Twelve spin-polarized electrons on Haldane's sphere at 2l = 21 with V₁, V₃ and V₅ repulsion

N = 12 spin-polarized electrons share the 22 orbitals of one Landau level on a sphere, a finite shell with l = 21/2. That is the value 2l = 2 N − 3 of the Moore–Read ν = 1/2 state. With n_m the number of pairs of angular momentum 2l − m (m odd), and Haldane's pseudopotentials V_m as coefficients,
H = n₁ + 0.4 n₃ + 0.1 n₅.
Bound the ground-state energy E.

Bounds are rounded outwards (lower ones down, upper ones up), and the certificate's constant down. Gaps come from the printed numbers.

The 11 numbers n_m ≥ 0 sum to 66. Spread evenly over the pair states they give 16.89, the mean energy of all 646,646 states. The occupations 0011111100000011111100 of the L_z orbitals give E ≤ 14.19. An unrestricted determinant (0.1 s) gives E ≤ 14.06. The best vector in 16,660 occupation states (1 s) gives E ≤ 13.25. Gaps to the best upper bound are given as shares of the 3.64 gained below that mean.

Minimizing ⟨H⟩ over mean n_m, under conditions that every state obeys, bounds E from below. The rank-k density multipole has the square G_k = 12 + 2 Σ R_k(m) n_m ≥ 0, where the 6j symbol in R_k(m) = 22(−1)^m{21/2 21/2 21−m; 21/2 21/2 k} makes it a polynomial in x = (21 − m)(22 − m)/241.5 − 1: R₁ = x, R₂ = (483 x² + 2 x − 161)/320. The ten holes form h_m = n_m − (1/11) w_m ≥ 0 pairs in a channel of w_m states, so n₁ ≥ 41/11, n₃ ≥ 37/11, n₅ ≥ 3 and so on.
With G₁ alone, the minimum 1.01 has n₅ = 315/31 and n₇ ≈ 55.84, where R₁ ≈ 0.126, −0.130 and G₁ = 0. Dually, with rounded multipliers, every V_m ≥ 0.0508 + 0.3895 R₁, and Σ R_k n_m ≥ −6, so E ≥ 66·0.0508 − 6·0.3895 ≥ 1.01.
With G₁ and G₂ alone, the minimum 8.31 has n₃ = 207/19, n₅ ≈ 39.57 and n₂₁ ≈ 15.53, where R₂ ≈ −0.239, −0.478, 1.000 and G₁ = G₂ = 0. Dually, again with rounded multipliers, every V_m ≥ 0.2271 + 0.6698 R₁ + 0.4427 R₂, so E ≥ 66·0.2271 − 6·1.1125 ≥ 8.31.
With G₁, …, G₃ alone, the minimum 12.27 has n₁ ≈ 8.82, n₅ ≈ 34.55, n₁₃ ≈ 14.56 and n₁₅ = 557/69, where R₃ ≈ −0.083, −0.198, 0.197, −0.163 and G₁ = G₂ = G₃ = 0.
With G₁, …, G₆ alone, the minimum 12.40 has n₁ ≈ 9.08, n₅ ≈ 33.32, n₁₁ ≈ 4.70, n₁₃ ≈ 15.26 and n₂₁ ≈ 3.65, where R₆ ≈ −0.432, −0.168, 0.308, −0.103, 1.000 and G₁ = G₂ = G₃ = G₆ = 0.
Each row gives the bound, and the multipole that its minimum violates most, both from unrounded n_m.
conditions | E ≥ | gap | worst multipole | time
G_k, k ≤ 1 | 1.01 | 336% | G₂ = −51 | <1 ms
G_k, k ≤ 2 | 8.31 | 136% | G₁₃ = −45 | <1 ms
G_k, k ≤ 3 | 12.27 | 27% | G₆ = −17 | <1 ms
G_k, k ≤ 4 | 12.27 | 27% | G₆ = −17 | <1 ms
G_k, k ≤ 5 | 12.27 | 27% | G₆ = −17 | 1 ms
G_k, k ≤ 6 | 12.40 | 23% | G₇ = −30 | 1 ms
G_k, k ≤ 8 | 12.50 | 21% | G₁₂ = −8.4 | 2 ms
G_k, k ≤ 10 | 12.50 | 21% | G₁₂ = −8.4 | 3 ms
G_k, k ≤ 12 | 12.51 | 20% | G₁₉ = −3.5 | 4 ms
G_k, k ≤ 16 | 12.52 | 20% | G₁₉ = −2.3 | 4 ms
G_k, k ≤ 20 | 12.52 | 20% | all ≥ 0 | 6 ms
all G_k, holes | 12.55 | 19% | all ≥ 0 | 9 ms

A rounded certificate for the full linear program subtracts
0.3506 G₁ + 0.2795 G₂ + 0.099 G₃ + 0.0097 G₆ + 0.0017 G₇ + 0.0026 G₁₂ + 0.0025 G₁₃ + 0.0006 G₁₅ + 0.0125 h₉ + 0.0046 h₁₇
from H, leaving the constant −8.9223 and pair energies ≥ 0.3252. So E ≥ 66·0.3252 − 8.9223 ≥ 12.54. The best trial state's excess of 0.71 over that sits, by unrounded values, in G₃ (46%), G₂ (23%), G₆ (14%) and h₉ (8%), with the other 9% in smaller terms. The unrounded certificate, which isn't printed, proves the stronger 12.55.

For cubic O, O†O + OO† has no three-body part, so it constrains the n_m too. Its positivity for O = a†a†a† (T1: 27 blocks up to 4×4, 50 ms) gives 12.85 (gap 11%). Adding O = a†a†a (T2: 31 blocks up to 11×11, 0.1 s) gives 13.08 (gap 4.7%). In all, 13.08 ≤ E ≤ 13.25, with the lower bound from the run with T2, whose own certificate isn't printed.

The mean n_m for m ≤ 19 at each optimum, and the structure factor from all the unrounded n_m (uncertified):
m | x | spread evenly | linear program | + T1, T2 | best trial
1 | 0.74 | 11.71 | 6.96 | 6.58 | 6.94
3 | 0.42 | 10.57 | 9.31 | 13.78 | 12.97
5 | 0.13 | 9.43 | 18.71 | 9.97 | 11.19
7 | −0.13 | 8.29 | 8.07 | 9.85 | 8.44
9 | −0.35 | 7.14 | 2.27 | 6.95 | 6.80
11 | −0.54 | 6.00 | 2.08 | 5.49 | 5.96
13 | −0.70 | 4.86 | 10.66 | 4.26 | 5.22
15 | −0.83 | 3.71 | 5.40 | 3.98 | 4.07
17 | −0.92 | 2.57 | 0.82 | 3.08 | 2.70
19 | −0.98 | 1.43 | 0.86 | 1.73 | 1.43
G_k/12 for k = 1, …, 12, linear program: 0, 0, 0, 0.99, 1.93, 0, 0, 1.38, 0.43, 1.11, 0.51, 0.
+ T1, T2: 0.00, 0.04, 0.16, 0.94, 0.91, 0.94, 0.92, 0.61, 0.40, 0.30, 0.36, 0.46.
Best trial: 0.00, 0.05, 0.27, 0.77, 1.07, 0.86, 0.73, 0.62, 0.50, 0.43, 0.37, 0.35.

With the same H and other fluxes:
2l | E ≥ | E ≤
19 | 15.10 | 15.39
20 | 14.02 | 14.31
21 | 13.08 | 13.25
22 | 12.22 | 12.43
The cusp E(20) + E(22) − 2E(21) lies between −0.26 and 0.58, which leaves its sign open.